Anticommutators of three-fermion operators for the Hubbard model on a graph of eight sites and eight bonds

The number of electrons is free. H is the hopping below for each spin, plus U(n↑ − ½)(n↓ − ½) on each site. Enclose the lowest eigenvalue E₀ for
  (a) the hopping (−c₁†c₂ − 3c₁†c₃ − 4c₂†c₄ − c₃†c₅ − 3c₄†c₆ − 4c₄†c₇ − 4c₅†c₇ − 3c₇†c₈ + h.c.), with U = 16
  (b) the hopping (−3c₁†c₂ − 3c₁†c₃ − 3c₂†c₄ − 3c₃†c₅ − 2c₄†c₆ − 2c₄†c₇ − 3c₅†c₇ − 2c₇†c₈ + h.c.), with U = 24, 24, 24, 32, 24, 24, 32, 24 site by site
  (c) the hopping (−4c₁†c₂ − c₁†c₃ − c₂†c₄ − 4c₃†c₅ − 4c₄†c₆ − c₄†c₇ − c₅†c₇ − 4c₇†c₈ + h.c.), with U = 8
  (d) the hopping (−2c₁†c₂ − 2c₁†c₃ − 2c₂†c₄ − 2c₃†c₅ − 3c₄†c₆ − 3c₄†c₇ − 2c₅†c₇ − 3c₇†c₈ + h.c.), with U = 16

Bounds are rounded outwards (lower ones down, upper ones up). Percentages come from the rounded numbers as printed.

(a) For the annihilator χ of one site and spin, let ζ = 2n − 1 for the opposite spin there. Let η be (U/8)ζχ plus each neighbour's annihilator times a share of that bond's hopping. Then η†η + ηη† is the number r², the sum of the squared coefficients. With A = rχ + η and B = rχ − η, A†A + BB† = 2r(r + K), where K is the site's shares of the bonds plus half its interaction. So K ≥ −r. Take
  at c₁, η = 2ζc₁ − (1/2)c₂ − (3/2)c₃, r² = 4 + 1/4 + 9/4 = 13/2
  at c₂, η = 2ζc₂ − (1/2)c₁ − (3/2)c₄, r² = 4 + 1/4 + 9/4 = 13/2
  at c₃, η = 2ζc₃ − (3/2)c₁ − (1/2)c₅, r² = 4 + 9/4 + 1/4 = 13/2
  at c₄, η = 2ζc₄ − (5/2)c₂ − 2c₆ − 2c₇, r² = 4 + 25/4 + 4 + 4 = 73/4
  at c₅, η = 2ζc₅ − (1/2)c₃ − (3/2)c₇, r² = 4 + 1/4 + 9/4 = 13/2
  at c₆, η = 2ζc₆ − c₄, r² = 4 + 1 = 5
  at c₇, η = 2ζc₇ − 2c₄ − (5/2)c₅ − 2c₈, r² = 4 + 4 + 25/4 + 4 = 73/4
  at c₈, η = 2ζc₈ − c₇, r² = 4 + 1 = 5
Each bond's two shares add up to its hopping, so H is the sum of the K over sites and spins, and E₀ ≥ −2(√26/2 + √26/2 + √26/2 + √73/2 + √26/2 + √5 + √73/2 + √5) = −4√5 − 4√26 − 2√73 ≥ −46.4284.

For an upper bound, use a product of dimers, between which hopping has mean 0. A dimer with hopping t and repulsions U and U′ has the ground-state energy −√(4t² + (U + U′)²/16), and a lone electron has −U/4. Take the dimers 1–3, 2–4 and 5–7, and one electron on each remaining site. Then E₀ ≤ −√(36 + 64) − √(64 + 64) − √(64 + 64) − 4 − 4 = −18 − 16√2 ≤ −40.6274.

Hence −46.4284 ≤ E₀ ≤ −40.6274, a gap of 67% of the trial energy's depth below the level of separate atoms (at −32).

(b) Take
  at c₁, η = 3ζc₁ − (3/2)c₂ − (3/2)c₃, r² = 9 + 9/4 + 9/4 = 27/2
  at c₂, η = 3ζc₂ − (3/2)c₁ − (3/2)c₄, r² = 9 + 9/4 + 9/4 = 27/2
  at c₃, η = 3ζc₃ − (3/2)c₁ − (3/2)c₅, r² = 9 + 9/4 + 9/4 = 27/2
  at c₄, η = 4ζc₄ − (3/2)c₂ − c₆ − c₇, r² = 16 + 9/4 + 1 + 1 = 81/4
  at c₅, η = 3ζc₅ − (3/2)c₃ − (3/2)c₇, r² = 9 + 9/4 + 9/4 = 27/2
  at c₆, η = 3ζc₆ − c₄, r² = 9 + 1 = 10
  at c₇, η = 4ζc₇ − c₄ − (3/2)c₅ − c₈, r² = 16 + 1 + 9/4 + 1 = 81/4
  at c₈, η = 3ζc₈ − c₇, r² = 9 + 1 = 10
So E₀ ≥ −2(3√6/2 + 3√6/2 + 3√6/2 + 9/2 + 3√6/2 + √10 + 9/2 + √10) = −18 − 12√6 − 4√10 ≥ −60.0430.

Take the dimers 1–2, 3–5, 4–6 and 7–8. Then E₀ ≤ −√(36 + 144) − √(36 + 144) − √(16 + 196) − √(16 + 196) = −12√5 − 4√53 ≤ −55.9532.

Hence −60.0430 ≤ E₀ ≤ −55.9532, a gap of 103% of the trial energy's depth below the level of separate atoms (at −52).

(c) Take
  at c₁, η = ζc₁ − 2c₂ − (1/2)c₃, r² = 1 + 4 + 1/4 = 21/4
  at c₂, η = ζc₂ − 2c₁ − (1/2)c₄, r² = 1 + 4 + 1/4 = 21/4
  at c₃, η = ζc₃ − (1/2)c₁ − 2c₅, r² = 1 + 1/4 + 4 = 21/4
  at c₄, η = ζc₄ − (1/2)c₂ − 2c₆ − (1/2)c₇, r² = 1 + 1/4 + 4 + 1/4 = 11/2
  at c₅, η = ζc₅ − 2c₃ − (1/2)c₇, r² = 1 + 4 + 1/4 = 21/4
  at c₆, η = ζc₆ − 2c₄, r² = 1 + 4 = 5
  at c₇, η = ζc₇ − (1/2)c₄ − (1/2)c₅ − 2c₈, r² = 1 + 1/4 + 1/4 + 4 = 11/2
  at c₈, η = ζc₈ − 2c₇, r² = 1 + 4 = 5
So E₀ ≥ −2(√21/2 + √21/2 + √21/2 + √22/2 + √21/2 + √5 + √22/2 + √5) = −4√5 − 4√21 − 2√22 ≥ −36.6555.

Take the dimers 1–2, 3–5, 4–6 and 7–8. Then E₀ ≤ −√(64 + 16) − √(64 + 16) − √(64 + 16) − √(64 + 16) = −16√5 ≤ −35.7770.

Hence −36.6555 ≤ E₀ ≤ −35.7770, a gap of 4.4% of the trial energy's depth below the level of separate atoms (at −16).

(d) Take
  at c₁, η = 2ζc₁ − c₂ − c₃, r² = 4 + 1 + 1 = 6
  at c₂, η = 2ζc₂ − c₁ − c₄, r² = 4 + 1 + 1 = 6
  at c₃, η = 2ζc₃ − c₁ − c₅, r² = 4 + 1 + 1 = 6
  at c₄, η = 2ζc₄ − c₂ − (3/2)c₆ − (3/2)c₇, r² = 4 + 1 + 9/4 + 9/4 = 19/2
  at c₅, η = 2ζc₅ − c₃ − c₇, r² = 4 + 1 + 1 = 6
  at c₆, η = 2ζc₆ − (3/2)c₄, r² = 4 + 9/4 = 25/4
  at c₇, η = 2ζc₇ − (3/2)c₄ − c₅ − (3/2)c₈, r² = 4 + 9/4 + 1 + 9/4 = 19/2
  at c₈, η = 2ζc₈ − (3/2)c₇, r² = 4 + 9/4 = 25/4
So E₀ ≥ −2(√6 + √6 + √6 + √38/2 + √6 + 5/2 + √38/2 + 5/2) = −10 − 8√6 − 2√38 ≥ −41.9248.

Take the dimers 1–2, 3–5, 4–6 and 7–8. Then E₀ ≤ −√(16 + 64) − √(16 + 64) − √(36 + 64) − √(36 + 64) = −20 − 8√5 ≤ −37.8885.

Hence −41.9248 ≤ E₀ ≤ −37.8885, a gap of 69% of the trial energy's depth below the level of separate atoms (at −32).